Be³⁺ at the tip of a cone: a lower bound from the local energy, built term by term

An electron moves at distance r from a nucleus of charge 4 fixed at the origin. A hard wall confines it to z ≥ 0.5r. E is the ground-state energy. In atomic units
  H = −∇²/2 + V, with V = −4/r.
A large variational calculation gives E ≈ −1.03717 (computed), and the continuum starts at 0. The task is to prove a lower bound without a basis set.

The configurations are |z| ≤ r with z ≥ 0.5r. The lowest state is unique and has no nodes, so it is a function of r and z. With Δ = ∇²,
  |∇r|² = 1, |∇z|² = 1, ∇r·∇z = z/r, Δr = 2/r, Δz = 0.

The local energy of φ = exp(−S) is
  W = Hφ/φ = V + ΔS/2 − |∇S|²/2.
For any state ψ of this form, integration by parts gives ⟨ψ|H − W|ψ⟩ = ∫|∇ψ − ψ∇φ/φ|²/2 ≥ 0, so E ≥ inf W (Barta's inequality). Here S must be finite inside the region. It may have cusps, but no kink across a surface, which would add a delta function to W. W is concave in the coefficients of S, so optimizing them is a convex problem with one constraint for each configuration, and only a few constraints are active. Adding a multiple of f to S changes W at the rate Δf/2 − ∇S·∇f. It can raise the best bound by at most its coefficient times the sum of these rates, weighted by the active constraints' Lagrange multipliers. Limits are for ε → 0⁺. Where W diverges, the constraint is that its leading coefficient is not negative, and the rates are those of that coefficient. The rates use the printed coefficients. Multipliers and optimized values are only computed. The multipliers add up to 1, apart from those where W diverges, and negligible ones are left out. “Proved” means that W ≥ the bound, with its denominators cleared, was verified rigorously for all configurations by Bernstein subdivision. Proved bounds are rounded down, and the gaps and their percentages come from the bounds and E as printed.

Start with S = αr + β ln(r) + γ ln(z − 0.5r), for which
  W = β/(2r²) + (α − 4)/r − γ/(2r(z − 0.5r)) − (4γ² + 5γ)/(8(z − 0.5r)²) + γz/(2r(z − 0.5r)²) − (β/r + α − 0.5γ/(z − 0.5r))²/2 − γz(β/r + α − 0.5γ/(z − 0.5r))/(r(z − 0.5r)).
With γ = −1, β = −0.56 and α = 1.56, E ≥ −1.221 is proved, which leaves a gap of 0.18 to the computed E.
At the optimum, the active constraints are:
  (1) r = 1.44, z = 1.44 (along +z): multiplier 0.88
  (2) r = 1/ε, z = 1/ε (far away, along +z): W → −α²/2, multiplier 0.12
  (3) r = 5, z = 2.5 + ε (at the wall, at 60° to +z): ε²W → −3γ²/8 − 3γ/8, multiplier 2.5
  (4) r = ε, z = ε (at the origin, along +z): ε²W → −β²/2 − βγ − γ²/2 + β/2 − 3γ/2, multiplier 0.038
Constraint (1) lies on z = r, where
  W = (β − 3γ)/(2r²) + (α − 4)/r − (β/r + γ/r + α)²/2.

Each new term comes from a scan of simple ones, with constants sized from the variational wave function. Every candidate in turn is added, with all the coefficients roughly optimized, and one is picked by how much of the gap it closes, with a penalty for a long Δf. The other candidates shown are sampled afterwards, favouring those that gain, but leaving out any that beat it or nearly tie. Pairs of the candidates shown are tried too, though some may be skipped. A pair is kept only if it looks clearly better than those tried that include the term picked and have no tiny coefficient. The search also tries dropping a term that it added earlier, or changing any constant in it. These tries are reported only when they are adopted.

Round 1. About 50 candidates are tried for a term δf, including these:
  f = z/r, Δf = −2z/r³.
  f = ln(r + z), Δf = 0.
  f = ln(2 + z²), Δf = 2/(2 + z²) − 4z²/(2 + z²)².
  f = ln(1 + r), Δf = 2/(r(1 + r)) − 1/(1 + r)².
  f = z/(5 + r²), Δf = 8r²z/(5 + r²)³ − 10z/(5 + r²)².
With all the coefficients optimized again:
  f | rates at (1), (2), (3), (4) | weighted sum | best δ | bound
  z/r | −0.48, 0, 0, −1 | −0.46 | −0.47 | −1.052
  ln(r + z) | −0.33, 0, 0, 1.6 | −0.23 | −0.94 | −1.040
  ln(2 + z²) | −0.34, 0, 0, 0 | −0.30 | −0.26 | −1.177
  ln(1 + r) | 0.0053, 0, 0, 0 | 0.0047 | no gain (meaning under about 1% of what is left to gain)
  z/(5 + r²) | −0.14, 0, 0, 0 | −0.12 | −2.3 | −1.091
Keep ln(r + z), so that S = αr + β ln(r) + γ ln(z − 0.5r) + δ ln(r + z).
With δ = −0.94, γ = −1, β = 0.1664 and α = 1.4421, E ≥ −1.0399 is proved, which leaves a gap of 0.0027.
At the optimum, the active constraints are:
  (1) r = 1.7, z = 1.45 (at 31° to +z): multiplier 0.75
  (2) r = 1/ε, z = 1/ε (far away, along +z): W → −α²/2, multiplier 0.14
  (3) r = 1, z = 0.85 (at 32° to +z): multiplier 0.07
  (4) r = 4, z = 3.4 (at 32° to +z): multiplier 0.04
  (5) r = 5, z = 2.5 + ε (at the wall, at 60° to +z): ε²W → −3γ²/8 − 3γ/8, multiplier 0.8

Round 2. About 45 candidates are tried for a term ηf, including these:
  f = z²/r, Δf = 2/r − 4z²/r³.
  f = z/(5 + r)², Δf = 6z/(5 + r)⁴ − 8z/(r(5 + r)³).
  f = z³/r³, Δf = 6z/r³ − 12z³/r⁵.
  f = z/(5 + r), Δf = 2z/(5 + r)³ − 4z/(r(5 + r)²).
  f = z⁴/r⁴, Δf = 12z²/r⁴ − 20z⁴/r⁶.
With all the coefficients optimized again:
  f | rates at (1), (2), (3), (4), (5) | weighted sum | best η | bound
  z²/r | 0.36, −1.4, 1.4, −0.44, 0 | 0.15 | 0.0014 | −1.03974
  z/(5 + r)² | −0.00099, 0, 0.017, −0.0014, 0 | 0.00039 | no gain
  z³/r³ | 0.28, 0, 0.89, 0.056, 0 | 0.27 | 0.0079 | −1.03786
  z/(5 + r) | 0.0089, 0, 0.15, −0.043, 0 | 0.015 | no gain
  z⁴/r⁴ | 0.46, 0, 1.4, 0.088, 0 | 0.45 | 0.0046 | −1.03806
Keep z³/r³, so that S = αr + β ln(r) + γ ln(z − 0.5r) + δ ln(r + z) + ηz³/r³.
With η = 0.008, δ = −0.9798, γ = −1, β = 0.2035 and α = 1.4407, E ≥ −1.03788 is proved, which leaves a gap of 0.00071.
The search went further, but those steps are left out, as each gained little or was not proved.

In all, S = 1.4407r + 0.2035 ln(r) − ln(z − 0.5r) − 0.9798 ln(r + z) + 0.008z³/r³
gives E ≥ −1.03788. The gap is 0.39% of the first one, and 0.068% of the binding energy.